Building the Kantorovich potential of six electrons on 9 sites of a square lattice

A finite lattice model has six electrons, at most two per site. The sites are A (0,0), B (1,0), C (2,0), D (3,0), E (0,1), F (1,1), G (2,1), H (1,2), J (2,2):

  A B C D
  E F G
    H J

The Coulomb pair energy 36/r is rounded to w = 36, 25, 18, 16, 13, 12, 11 at squared distances r² = 1, 2, 4, 5, 8, 9, 10. A pair on one site has w = 110. The mean occupations are ρ = A 0.3, B 0.95, C 0.75, D 0.15, E 0.45, F 1.35, G 1.1, H 0.55, J 0.4. A plan is a mixture of configurations (lists of occupied sites) with these means, and V is the least mean repulsion of any plan. No quantum state with these occupations has less.

The pair energies are
    A   B   C   D   E   F   G   H   J
A 110  36  18  12  36  25  16  16  13
B     110  36  18  25  36  25  18  16
C         110  36  16  25  36  16  18
D             110  11  16  25  13  16
E                 110  36  18  25  16
F                     110  36  36  25
G                         110  25  36
H                             110  36
J                                 110

Given any potential u on the sites, call a configuration's repulsion minus its sum of u its net energy. If c is the lowest of the 1554 net energies, averaging gives V ≥ c + Σ u_i ρ_i. Start from the Fermi–Amaldi potential, 5/6 of Σ_j w_ij ρ_j, rounded: u = A 137, B 207, C 187, D 110, E 155, F 247, G 221, H 165, J 149. The lowest is BCEFGH, with c = 409 − 207 − 187 − 155 − 247 − 221 − 165 = −773, so V ≥ −773 + 1191.15 = 418.15.

If every lowest configuration has at most k electrons in a set S, but ρ(S) > k, raising u on S by δ gains δ(ρ(S) − k), until a fuller configuration ties. Each step scans many sets for an S with a large gain. It lists the configurations that are lowest, then one that ties with them soonest and its present net energy.
1. S = DFG has ρ = 2.6 but gets 2 from BCEFGH. BDFFGH has 4 there, at 482 − 207 − 110 − 247 − 247 − 221 − 165 = −715, so δ = 58/2 = 29. Now u = (137, 207, 187, 139, 155, 276, 250, 165, 149), c = −831, V ≥ 435.55.
2. S = AGJ has ρ = 1.8 but gets 1 from BCEFGH, BDFFGH. BDFFGJ has 2 there, at 472 − 207 − 139 − 276 − 276 − 250 − 149 = −825, so δ = 6. Now u = (143, 207, 187, 139, 155, 276, 256, 165, 155), c = −837, V ≥ 440.35.
3. S = AEFGHJ has ρ = 4.15 but gets 4 from BCEFGH, BDFFGH, BDFFGJ. ACFFGJ has 5 there, at 469 − 143 − 187 − 276 − 276 − 256 − 155 = −824, so δ = 13. Now u = (156, 207, 187, 139, 168, 289, 269, 178, 168), c = −889, V ≥ 442.3.
4. S = AB has ρ = 1.25 but gets 1 from ACFFGJ, BCEFGH, BDFFGH, BDFFGJ. ABFGGH has 2 there, at 481 − 156 − 207 − 289 − 269 − 269 − 178 = −887, so δ = 2. Now u = (158, 209, 187, 139, 168, 289, 269, 178, 168), c = −891, V ≥ 442.8.
5. S = ABCDEFG has ρ = 5.05 but gets 5 from ABFGGH, ACFFGJ, BCEFGH, BDFFGH, BDFFGJ. ABDFFG has 6 there, at 468 − 158 − 209 − 139 − 289 − 289 − 269 = −885, so δ = 6. Now u = (164, 215, 193, 145, 174, 295, 275, 178, 168), c = −921, V ≥ 443.1.
6. S = BCGJ has ρ = 3.2 but gets at most 3 from ABDFFG, ABFGGH, ACFFGJ, BCEFGH, BDFFGH, BDFFGJ. BCEFGJ has 4 there, at 400 − 215 − 193 − 174 − 295 − 275 − 168 = −920, so δ = 1. Now u = (164, 216, 194, 145, 174, 295, 276, 178, 169), c = −924, V ≥ 443.3.
7. S = ABCD has ρ = 2.15 but gets 2 from ABFGGH, ACFFGJ, BCEFGH, BCEFGJ, BCFFGJ, BDFFGJ. ABCFGH has 3 there, at 400 − 164 − 216 − 194 − 295 − 276 − 178 = −923, so δ = 1. Now u = (165, 217, 195, 146, 174, 295, 276, 178, 169), c = −926, V ≥ 443.45.

The lowest configurations can now be mixed into ρ, and such a plan attains the bound:
probability | configuration | repulsion | sum of u
0.35 | BCEFGH | 409 | 1335
0.15 | BCFFGJ | 521 | 1447
0.1 | ABCFGH | 400 | 1326
0.1 | ABFGGH | 481 | 1407
0.1 | BCEFGJ | 400 | 1326
0.1 | BDFFGJ | 472 | 1398
0.05 | ABDFFG | 468 | 1394
0.05 | ACFFGJ | 469 | 1395
Hence V = 0.35·409 + 0.15·521 + 0.1·400 + 0.1·481 + 0.1·400 + 0.1·472 + 0.05·468 + 0.05·469 = 443.45, which is 271.7 below the mean field, ½Σ_ij w_ij ρ_i ρ_j ≈ 715.15. Relative to that 271.7, the gap was 9.3% initially, 1.1% after step 2, 0.24% after step 4 and 0.055% after step 6.